Bound states of a tree with seven attractive vertices and four leads

The wires are AB, DE, EF of length 1; BC, BD, DG, FI, GH, IJ of length 2. Half-infinite leads start at B, C, D and I. A continuous ψ has the energy ∫ψ′² + Σαψ(vertex)², with α = −1 at A, C, E, F, G, H and I; α = 0 at B and J; α = 2 at D. Count the levels λ = −κ² below the continuum, and bound them.

Bounds on λ and κ are rounded outwards (lower ones down, upper ones up), and for the supersolution κ coth κℓ is rounded down and κ/sinh κℓ up. Percentages and factors come from the printed bounds, and are rounded up.

For given vertex values, named after the vertices, the least energy is approached with ψ linear on the wires and nearly constant on the leads:

2B² − C²/2 + 4D² + E² + F²/2 − H²/2 + J²/2 − 2AB − BC − BD − 2DE − DG − 2EF − FI − GH − IJ
= −(1/2)(C + B)² − (1/2)(H + G)² + (1/2)(G − D)² + (1/2)(J − I)² − (1/2)(I + F)² + (F − E)² + (5/2)(B − 2A/5 − D/5)² − (2/5)(A + D/2)² + (7/2)(D − 2E/7)² − (2/7)E².

With five negative squares, there are exactly five negative levels.

Cutting every wire at its midpoint lowers all levels, and forcing ψ = 0 at a vertex's neighbours raises the lowest. Either way, each attractive vertex is left at the centre of a star, whose κ solves one equation.

vertex | cut star | pinned star
A | κ[tanh(κ/2)] = 1, κ ≤ 1.544 | unbound: Σ1/ℓ = 1 ≥ 1
C | κ[1 + tanh(κ)] = 1, κ ≤ 0.64 | κ[1 + coth(2κ)] = 1, κ ≥ 0.398
E | κ[2 tanh(κ/2)] = 1, κ ≤ 1.044 | unbound: Σ1/ℓ = 2 ≥ 1
F | κ[tanh(κ/2) + tanh(κ)] = 1, κ ≤ 0.888 | unbound: Σ1/ℓ = 3/2 ≥ 1
G | κ[2 tanh(κ)] = 1, κ ≤ 0.772 | unbound: Σ1/ℓ = 1 ≥ 1
H | κ[tanh(κ)] = 1, κ ≤ 1.2 | κ[coth(2κ)] = 1, κ ≥ 0.957
I | κ[1 + 2 tanh(κ)] = 1, κ ≤ 0.514 | unbound: Σ1/ℓ = 1 ≥ 1

So −2.39 ≤ λ₁ ≤ −0.915.

For given vertex values, the least energy plus κ²∫ψ² is a quadratic form. Its matrix Q has the diagonal α + κ×(leads) + Σκ coth κℓ and the off-diagonals −κ/sinh κℓ. At κ = 1.04, (κ coth κℓ, κ/sinh κℓ) is (1.336, 0.841) for ℓ = 1; (1.072, 0.264) for ℓ = 2. Rounded down and applied to (3, 1, 1, 1, 2, 2, 5, 20, 1, 1), Q gives

A: 0.336×3 − 0.841×1 = 0.167
B: 4.520×1 − 0.841×3 − 0.264×(1 + 1) = 1.469
C: 1.112×1 − 0.264×1 = 0.848
D: 6.520×1 − 0.264×(1 + 5) − 0.841×2 = 3.254
E: 1.672×2 − 0.841×(1 + 2) = 0.821
F: 1.408×2 − 0.841×2 − 0.264×1 = 0.87
G: 1.144×5 − 0.264×(1 + 20) = 0.176
H: 0.072×20 − 0.264×5 = 0.12
I: 2.184×1 − 0.264×(2 + 1) = 1.392
J: 1.072×1 − 0.264×1 = 0.808

Such a positive vector with no negative row (a supersolution) makes Q positive semidefinite, so λ₁ ≥ −1.0816. In general Q has one negative pivot for each level below −κ². Take the pivots from A to J.

At κ = 1.03 they are 0.331, 2.34, 1.06, 6.46, 1.55, 0.937, 1.12, 0.00018, 2.07, 1.03, and at 1.029 the negative one is H's −0.00096, so −1.0609 ≤ λ₁ ≤ −1.0588.
At κ = 0.829 they are 0.219, 0.185, 0.140, 2.86, 1.16, 0.421, 0.721, −0.257, 1.35, 0.812, and at 0.828 the negative ones are F's −0.28 and H's −0.19, so −0.6873 ≤ λ₂ ≤ −0.6855.
At κ = 0.667 they are 0.144, −2.65, 0.487, 5.39, 1.13, 0.145, 0.483, −0.529, 0.195, 0.036, and at 0.666 the negative ones are B's −2.7, H's −0.53 and J's −0.048, so −0.4449 ≤ λ₃ ≤ −0.4435.
At κ = 0.39 they are 0.050, −16.3, 7.8×10⁻⁵, 2.62, 0.737, −0.642, 0.156, −1.72, 0.867, 0.361, and at 0.389 the negative ones are B's −16, C's −0.0015, F's −0.41 and H's −1.6, so −0.15210 ≤ λ₄ ≤ −0.15132.
At κ = 0.145 they are 0.0070, −140, −0.339, 4.18, 0.777, −0.758, −0.018, 13.0, 0.474, 0.00072, and at 0.144 the negative ones are B's −142, C's −0.34, F's −0.76, G's −0.018 and J's −0.0015, so −0.02103 ≤ λ₅ ≤ −0.02073.

Against those upper bounds, κ² of the deepest cut stars overstates the binding energies by at most a factor of 2.3, a factor of 2.2, a factor of 2.5, a factor of 5.3 and a factor of 29, and the supersolution, with κ set just above the numerical ground state's, overstates the first by at most 2.2%.

With R the inverse of the zero-energy form's matrix, changing one α by −1/Rᵥᵥ makes that form singular, and a level passes through zero.

vertex | α | Rᵥᵥ | the count becomes
A | −1 | −5/2 | 4 for α ≥ −3/5
B | 0 | 0 | 5 for every α
C | −1 | −2 | 4 for α ≥ −1/2
D | 2 | 0 | 5 for every α
E | −1 | −7/2 | 4 for α ≥ −5/7 ≈ −0.714
F | −1 | −5/2 | 4 for α ≥ −3/5
G | −1 | 2 | 6 for α < −3/2
H | −1 | 0 | 5 for every α
I | −1 | −9/2 | 4 for α ≥ −7/9 ≈ −0.778
J | 0 | −5/2 | 4 for α ≥ 2/5